The magnetization curve of the spin-1 Ising–Heisenberg J₁–J₂ chain

Each site n ∈ ℤ has a spin Sₙ of length 1 (ħ = 1), and

H = H₀ − h Sᶻ_total, with H₀ = Σₙ [SᶻₙSᶻₙ₊₁ − 0.5 Sₙ·Sₙ₊₂].

Bound M, the ground state's Sᶻ per site, for h ≥ 0.

Bounds on energies, M and h are rounded outwards (lower ones down, upper ones up).

Let e(h) be the ground-state energy per site. At h = 2, the translates of

K = 0.5 Sᶻ₁Sᶻ₂ + 0.5 Sᶻ₂Sᶻ₃ − 0.5 S₁·S₃ − 0.5 Sᶻ₁ − Sᶻ₂ − 0.5 Sᶻ₃

add up to H. The lowest sectors of K begin at −1.5 for total Sᶻ = −1 (6 states), −1.5 for 0 (7), −1.5 for 1 (6), −1.5 for 2 (3) and −1.5 for 3 (1). So e(2) ≥ −1.5.

Below, L ≤ e comes in the same way from clusters of up to five spins, with the best added operator that cancels between translates. A matrix-product state with ⟨H₀⟩ ≤ ε and magnetization m (both rounded safely) gives e ≤ U = ε − hm, rounded up. Reversing all spins shows that M ≥ 0 for h > 0. A ground state at h is a trial state at h′, so (h′ − h)M ≤ U(h) − L(h′), and the best h′ on each side gives the last column. A cluster certificate proves M = 1 for h > 2.001.

h | ε | m | U | L | proved M
0 | −1.49999 | 0 | −1.49999 | −1.50001 | within ±0.00001
0.2 | −1.49999 | 0 | −1.49999 | −1.50001 | 0 to 0.00001
0.4 | −1.49999 | 0 | −1.49999 | −1.50001 | 0 to 0.00001
0.6 | −1.49999 | 0 | −1.49999 | −1.50001 | 0 to 0.00001
0.8 | −1.49999 | 0 | −1.49999 | −1.50001 | 0 to 0.00001
1 | −1.49999 | 0 | −1.49999 | −1.50001 | 0 to 0.00001
1.2 | −1.49999 | 0 | −1.49999 | −1.50001 | 0 to 0.00002
1.4 | −1.49999 | 0 | −1.49999 | −1.50001 | 0 to 0.00002
1.6 | −1.49999 | 0 | −1.49999 | −1.50001 | 0 to 0.00003
1.8 | −1.49999 | 0 | −1.49999 | −1.50001 | 0 to 0.00005
2 | 0.50001 | 1 | −1.49999 | −1.5 | 0 to 1
2.2 | 0.5 | 1 | −1.7 | −1.7 | 1

The trial energy −1.49999 exceeds L(2) by at most 0.00001, so M ≤ 0.00001/(2 − h) below 2. For 0 < h ≤ 1.35, this keeps M within 0 to 0.00002. The trial state at h = 0 has, averaged over n, ⟨SᶻₙSᶻₙ₊₁⟩ = −1.000 and ⟨Sₙ·Sₙ₊₂⟩ = 1.000.

At h = 1, the rows 0 and 2 give (−1.50001 + 1.49999)/1 ≤ M ≤ (−1.49999 + 1.5)/1.

The rounded table can't prove an exactly flat plateau, but it limits how wide one can be. A state of magnetization M has ⟨H₀⟩ ≥ L + hM for every row of the first table. To be a ground state it must lie at or below every trial energy, which is possible only between the fields listed here for chosen values of M.

M | ⟨H₀⟩ ≥ | lowest h | highest h
0 | −1.5 | 0 | (0.5 + 1.5)/1 ≤ 2.00
1/2 | −0.5 | (−0.5 + 1.49999)/0.5 ≥ 1.99 | (0.5 + 0.5)/(1 − 0.5) ≤ 2.00